A particle in a convex pentagon

The vertices are A(0, 0), B(7, 0), C(7, 2), D(3, 6) and E(0, 2). Bound the lowest eigenvalue λ of the continuum −∇² with hard walls.

Bounds are rounded outwards (lower ones down, upper ones up), and mean energies are rounded up. Gaps and errors come from the printed bounds.

Each side has a linear function d that vanishes on it, and a point's distance from it is d/|∇d|.

side | function | length | value at (3, 2) | length/distance
AB | d₁ = y | 7 | 2 | 7/2
BC | d₂ = 7 − x | 2 | 4 | 1/2
CD | d₃ = 9 − x − y | 4√2 | 4 | 2
DE | d₄ = 4x + 6 − 3y | 5 | 12 | 25/12
EA | d₅ = x | 2 | 3 | 2/3

The area is S = 28, the perimeter P = 21.657, and the last column adds up to Q = 8.7500. As 7d₁ + 4d₃ + d₄ = 42, the inradius is R ≤ 42/(7 + 4√2 + 5) ≤ 2.379. With j = 2.4048255… the first zero of J₀, the classical inequalities for convex regions give:

name | inequality | bound
Hersch | λ ≥ (π/2R)² | 0.4359
Makai | λ ≥ (πP/4S)² | 0.3690
Faber–Krahn | λ ≥ πj²/S | 0.6488
Pólya–Szegő | λ ≤ j²Q/2S | 0.9037
Pólya | λ ≤ (πP/2S)² | 1.477

Next, |∇ψ|² = (∂yψ)² + (∂xψ)². The longest chords in these directions are 6×(0, 1) (between D and (3, 0)) and 7×(1, 0) (between E and C). On a chord t×v, the squared derivative along v costs at least π²/t², so λ ≥ π²(1/36 + 1/49) ≥ 0.4755.

Barta's bound is the infimum of −∇²φ/φ for a positive φ. With φ = d₁ d₂^0.1 d₃^0.9 d₄^0.8 d₅^0.2 that ratio is

0.09/d₂² + 0.18/d₃² + 4/d₄² + 0.16/d₅² + 1.8/(d₁d₃) + 4.8/(d₁d₄) − 0.18/(d₂d₃) + 0.64/(d₂d₄) + 0.04/(d₂d₅) + 1.44/(d₃d₄) + 0.36/(d₃d₅) − 1.28/(d₄d₅).

Exact Bernstein coefficients on 16 triangles show it to be at least 0.497. At (3.2, 2.4), where d = (2.4, 3.8, 3.4, 11.6, 3.2), it is 0.4992. This bound is below Faber–Krahn's.

Crouzeix–Raviart elements prove λ₂ ≥ 1.61, so Temple's bound is mean − variance/(1.61 − mean). The trial states are d₁d₂d₃d₄d₅ times a polynomial. The mean energy and variance below belong to the polynomial that is best for Temple, and Rayleigh's upper bound has its own.

degree | terms | mean | variance | Temple | Rayleigh | gap/Rayleigh | time
0 | 1 | 0.7979 | 0.18232 | 0.5733 | 0.7979 | 28% | 7 ms
1 | 3 | 0.7841 | 0.0827 | 0.6839 | 0.7792 | 12% | 8 ms
2 | 6 | 0.7739 | 0.0572 | 0.7054 | 0.7690 | 8.3% | 10 ms
4 | 15 | 0.7829 | 0.0412 | 0.7330 | 0.7665 | 4.4% | 20 ms
6 | 28 | 0.7808 | 0.0338 | 0.7400 | 0.7659 | 3.4% | 30 ms
8 | 45 | 0.7795 | 0.0292 | 0.7443 | 0.76562 | 2.8% | 50 ms

Lehmann–Goerisch with 481 quintic finite-element functions gives 0.7654075 ≤ λ ≤ 0.7654079. Measured from the latter, Temple's error at degree 8 is about 100 times Rayleigh's. At E, with 143.1°, ψ grows as r^1.26, but these polynomials as r².